A sum of squares for an Ising model with transverse fields on some sites on a triangle

Each site has a spin ½ with Pauli matrices X, Y, Z, and a string is a product of these. Enclose the lowest eigenvalue E₀ of
  (a) H = −Z₁Z₂ − Z₁Z₃ + Z₂Z₃ − 4X₂ − 3X₃
  (b) H = −Z₁Z₂ − Z₁Z₃ − Z₂Z₃ − 2X₁ − 3X₃
  (c) H = Z₁Z₂ + Z₁Z₃ + Z₂Z₃ − 3X₂ − 2X₃
  (d) H = 2Z₁Z₂ + 2Z₁Z₃ + 2Z₂Z₃ − 3X₁ − 4X₂

Bounds are rounded outwards (lower ones down, upper ones up). Unless stated otherwise, percentages come from the rounded numbers as printed.

(a) Giving each term its own lowest eigenvalue, E₀ ≥ −10. The aim is to write the energy as a constant plus squares A†A, whose means cannot be negative. In A†A, two strings with real coefficients leave a cross term only if they commute, and a relative factor i reverses that. Take
  A₁ = 8 − 9X₃ − 2iZ₁Y₃
    A₁†A₁ = 149 − 144X₃ − 36Z₁Z₃
  A₂ = 1 − Z₁Z₃ + 4Z₂Z₃ − 4iY₂Z₃
    A₂†A₂ = 34 − 2Z₁Z₃ + 8Z₂Z₃ − 8Z₁Z₂ − 32X₂
Let W = A₁†A₁ + 6A₂†A₂, and compare it with the energy term by term:
operator | coefficient in W | in 48H
Z₁Z₂ | 6·(−8) = −48 | −48
Z₁Z₃ | −36 + 6·(−2) = −48 | −48
Z₂Z₃ | 6·8 = 48 | 48
X₂ | 6·(−32) = −192 | −192
X₃ | −144 | −144
1 | 149 + 6·34 = 353 | 0
So 48H = W − 353. As ⟨W⟩ ≥ 0, E₀ ≥ −353/48 ≥ −7.3542.

For an upper bound, take the state (unnormalized, with Z = 1 on ↑):
  7|↑↑↑⟩ + 6|↑↑↓⟩ + 6|↑↓↑⟩ + 4|↑↓↓⟩ on sites 1, 2 and 3, with ⟨X₂⟩ = ⟨X₃⟩ = 132/137, ⟨Z₁Z₂⟩ = ⟨Z₁Z₃⟩ = 33/137, ⟨Z₂Z₃⟩ = −7/137
This gives ⟨H⟩ = −33/137 − 33/137 − 7/137 − 4·(132/137) − 3·(132/137) = −997/137 ≤ −7.2773.

Hence −7.3542 ≤ E₀ ≤ −7.2773, a gap of 1.1% of the trial energy's depth below the spectrum's mean (at 0). Numerically (uncertified) E₀ ≈ −7.2866, so the lower bound has 88% of the slack. Of the unrounded lower bound's slack in the ground state, in shares rounded to add up, the squares in turn hold 57%, 43%.

(b) Term by term, E₀ ≥ −8. Take
  A₁ = 4 − 5X₃ − iY₁Z₃ − 2iZ₂Y₃
    A₁†A₁ = 46 − 40X₃ + 10Y₁Y₃ − 20Z₂Z₃
  A₂ = 3Z₁ − Z₂ − Z₃ − 2iY₁ + iY₃
    A₂†A₂ = 16 − 6Z₁Z₂ − 6Z₁Z₃ − 12X₁ + 2Z₂Z₃ − 2X₃ − 4Y₁Y₃
Let W = 2A₁†A₁ + 5A₂†A₂:
operator | in W | in 30H
Z₁Z₂ | 5·(−6) = −30 | −30
Z₁Z₃ | 5·(−6) = −30 | −30
Z₂Z₃ | 2·(−20) + 5·2 = −30 | −30
X₁ | 5·(−12) = −60 | −60
X₃ | 2·(−40) + 5·(−2) = −90 | −90
Y₁Y₃ | 2·10 + 5·(−4) = 0 | 0
1 | 2·46 + 5·16 = 172 | 0
So 30H = W − 172. Thus E₀ ≥ −86/15 ≥ −5.7334.

For an upper bound, take the state:
  7|↑↑↑⟩ + 4|↑↑↓⟩ + 3|↓↑↑⟩ + 3|↓↑↓⟩ on sites 1, 2 and 3, with ⟨X₁⟩ = 66/83, ⟨X₃⟩ = 74/83, ⟨Z₁Z₂⟩ = 47/83, ⟨Z₁Z₃⟩ = ⟨Z₂Z₃⟩ = 33/83
This gives ⟨H⟩ = −47/83 − 33/83 − 33/83 − 2·(66/83) − 3·(74/83) = −467/83 ≤ −5.6265.

Hence −5.7334 ≤ E₀ ≤ −5.6265, a gap of 1.9% of the trial energy's depth below the spectrum's mean (at 0). Numerically E₀ ≈ −5.6491, so the lower bound has 79% of the slack. The squares hold 26%, 74%.

(c) Term by term, E₀ ≥ −8. Take
  A₁ = 3Z₁Z₃ + X₃ − 3iZ₁Y₃
    A₁†A₁ = 19 − 18X₃ + 6Z₁Z₃
  A₂ = 1 + Z₁Z₃ + 3Z₂Z₃ − 3iY₂Z₃
    A₂†A₂ = 20 + 2Z₁Z₃ + 6Z₂Z₃ + 6Z₁Z₂ − 18X₂
Let W = 2A₁†A₁ + 3A₂†A₂:
operator | in W | in 18H
Z₁Z₂ | 3·6 = 18 | 18
Z₁Z₃ | 2·6 + 3·2 = 18 | 18
Z₂Z₃ | 3·6 = 18 | 18
X₂ | 3·(−18) = −54 | −54
X₃ | 2·(−18) = −36 | −36
1 | 2·19 + 3·20 = 98 | 0
So 18H = W − 98. Thus E₀ ≥ −49/9 ≥ −5.4445.

For an upper bound, take the state:
  2|↑↑↑⟩ + 4|↑↑↓⟩ + 3|↑↓↑⟩ + 4|↑↓↓⟩ on sites 1, 2 and 3, with ⟨X₂⟩ = 44/45, ⟨X₃⟩ = 8/9, ⟨Z₁Z₂⟩ = ⟨Z₂Z₃⟩ = −1/9, ⟨Z₁Z₃⟩ = −19/45
This gives ⟨H⟩ = −1/9 − 19/45 − 1/9 − 3·(44/45) − 2·(8/9) = −241/45 ≤ −5.3555.

Hence −5.4445 ≤ E₀ ≤ −5.3555, a gap of 1.7% of the trial energy's depth below the spectrum's mean (at 0). Numerically E₀ ≈ −5.3709, so the lower bound has 83% of the slack. The squares hold 46%, 54%.

(d) Term by term, E₀ ≥ −13. Take
  A₁ = 6 + 2Z₁Z₂ + Z₂Z₃ − 6X₁ + 3iY₁Z₃
    A₁†A₁ = 86 + 24Z₁Z₂ + 12Z₂Z₃ − 72X₁ + 40Z₁Z₃
  A₂ = 2Z₁ + 9Z₂ + 3Z₃ − 8iY₂
    A₂†A₂ = 158 + 36Z₁Z₂ + 12Z₁Z₃ + 54Z₂Z₃ − 144X₂
Let W = 3A₁†A₁ + 2A₂†A₂:
operator | in W | in 72H
Z₁Z₂ | 3·24 + 2·36 = 144 | 144
Z₁Z₃ | 3·40 + 2·12 = 144 | 144
Z₂Z₃ | 3·12 + 2·54 = 144 | 144
X₁ | 3·(−72) = −216 | −216
X₂ | 2·(−144) = −288 | −288
1 | 3·86 + 2·158 = 574 | 0
So 72H = W − 574. Thus E₀ ≥ −287/36 ≥ −7.9723.

For an upper bound, take the state:
  2|↑↑↑⟩ + 5|↑↑↓⟩ + 4|↑↓↑⟩ + 4|↑↓↓⟩ + 4|↓↑↑⟩ + 4|↓↑↓⟩ + 5|↓↓↑⟩ + 2|↓↓↓⟩ on sites 1, 2 and 3, with ⟨X₁⟩ = ⟨X₂⟩ = 56/61, ⟨Z₁Z₂⟩ = −3/61, ⟨Z₁Z₃⟩ = ⟨Z₂Z₃⟩ = −21/61
This gives ⟨H⟩ = 2·(−3/61) + 2·(−21/61) + 2·(−21/61) − 3·(56/61) − 4·(56/61) = −482/61 ≤ −7.9016.

Hence −7.9723 ≤ E₀ ≤ −7.9016, a gap of 0.89% of the trial energy's depth below the spectrum's mean (at 0). Numerically E₀ ≈ −7.9192, so the lower bound has 75% of the slack. The squares hold 63%, 37%.